A Delsarte–Yudin test of the axes through an eigenspace embedding of the point graph of a generalized hexagon of order (3, 1) as a ground state of 1/r on ℝP²⁶

N = 52 undirected axes in ℝ²⁷ act as classical particles. Two at an angle θ have the distance r = sin θ. The energy E sums 1/r over all 1326 pairs, and E₀ is its minimum. The candidate is the axes through the vertices of the point graph of a generalized hexagon of order (3, 1), which is distance-regular with intersection array {6, 3, 3; 1, 1, 2}, projected on the eigenspace −2 of its adjacency matrix and normalized.

Bounds are rounded outwards (lower ones down, upper ones up). Unlike other decimals, differences from a bound (also as percentages) use its printed value, and shares of the slack are rounded so that they add up.

A vertex has 6, 18, 27 others at graph distances 1, 2, 3. The eigenvalue equation for the inner products t_i at distance i reads 6t₁ = −2, 1 + 2t₁ + 3t₂ = −2t₁, t₁ + 2t₂ + 3t₃ = −2t₂, so they are −1/3, 1/9, −1/27. Their squares sum to 52/27 over all vertices, which confirms the dimension 52/(52/27) = 27. For axes these inner products are squared.

With t = cos²θ, a pair has f(t) = 1/(1 − t)^(1/2). The zonal polynomials of ℝP²⁶ are P₁ = (27t − 1)/26, P₂ = (899t² − 174t + 3)/728, P₃ = (2387t³ − 1023t² + 93t − 1)/1456, P₄ = (15873t⁴ − 11396t³ + 2310t² − 132t + 1)/6656, P₅ = (848003t⁵ − 887445t⁴ + 303030t³ − 38850t² + 1575t − 9)/226304, … Decimals are calculated from unrounded values, and then rounded.
t | partners n | f | P₁ | P₂ | P₃ | P₄ | P₅
1/729 | 27 | 1.0006866 | −1/27 | 2017/531441 | −0.00060051 | 0.00012368 | −3.0542×10⁻⁵
1/81 | 18 | 1.0062306 | −1/39 | 811/597051 | −109/48361131 | −4.4865×10⁻⁵ | 2.2416×10⁻⁵
1/9 | 6 | 1.0606602 | 1/13 | −53/7371 | −1/66339 | 7/28431 | −8.3296×10⁻⁵
So E/N = ½ Σ n f = 25.747325. The candidate's structure factors S_k = 1 + Σ n P_k are S₁ = 0, S₂ = 1.0838, S₃ = 0.98366, S₄ = 1.0040, S₅ = 0.99908, so it's a 1-design. Any configuration's S_k are sums of squares, and for h = Σ c_k P_k,
2E/N = 52c₀ − h(1) + Σ n (f − h) + Σ_(k≥1) c_k S_k.
A bound needs h ≤ f and c₁, c₂, … ≥ 0.

Interpolating f at its own 1/729, 1/729, 1/81, 1/81, 1/9, 1/9 gives Newton coefficients 1.0006866, 0.50103057, 0.37976844, 0.32013434, 0.31154106, 0.31305995, and h = 1.0201942 + 0.56872009 P₁ + 0.46318908 P₂ + 0.38335822 P₃ + 0.24983116 P₄ + 0.083545364 P₅. It proves E₀/N ≥ 25.1406, and misses the candidate by (c₂S₂ + c₃S₃ + c₄S₄ + c₅S₅)/2 ≈ 0.607.

With S₁ = 0 the 51 partners have the mean t = 25/1377, so Jensen's inequality suggests a tangent nearby. At t = 1/50, f = 1.0101525 and f′ = 0.51538395, so the tangent is h = 1.0189332 + 0.49629566 P₁. The slack f − h = (t − 1/50)² f⁽²⁾(ξ)/2 is nonnegative, like every derivative of f. Hence E₀/N ≥ (52c₀ − h(1))/2 ≈ (52 × 1.0189332 − 1.515229)/2, and
25.7346 ≤ E₀/N ≤ 25.7474.

These bounds differ by 0.0128, which is 4.8% of the 0.268 saved over random positions. Of the slack, 14.4% comes from t = 1/729, 1.6% from t = 1/81 and 84.0% from t = 1/9. The candidate is not a ground state: numerical descent reaches a verified E/N ≤ 25.7351, which is below the candidate's E/N by 0.0122, or 95% of the gap. So 25.7346 ≤ E₀/N ≤ 25.7351.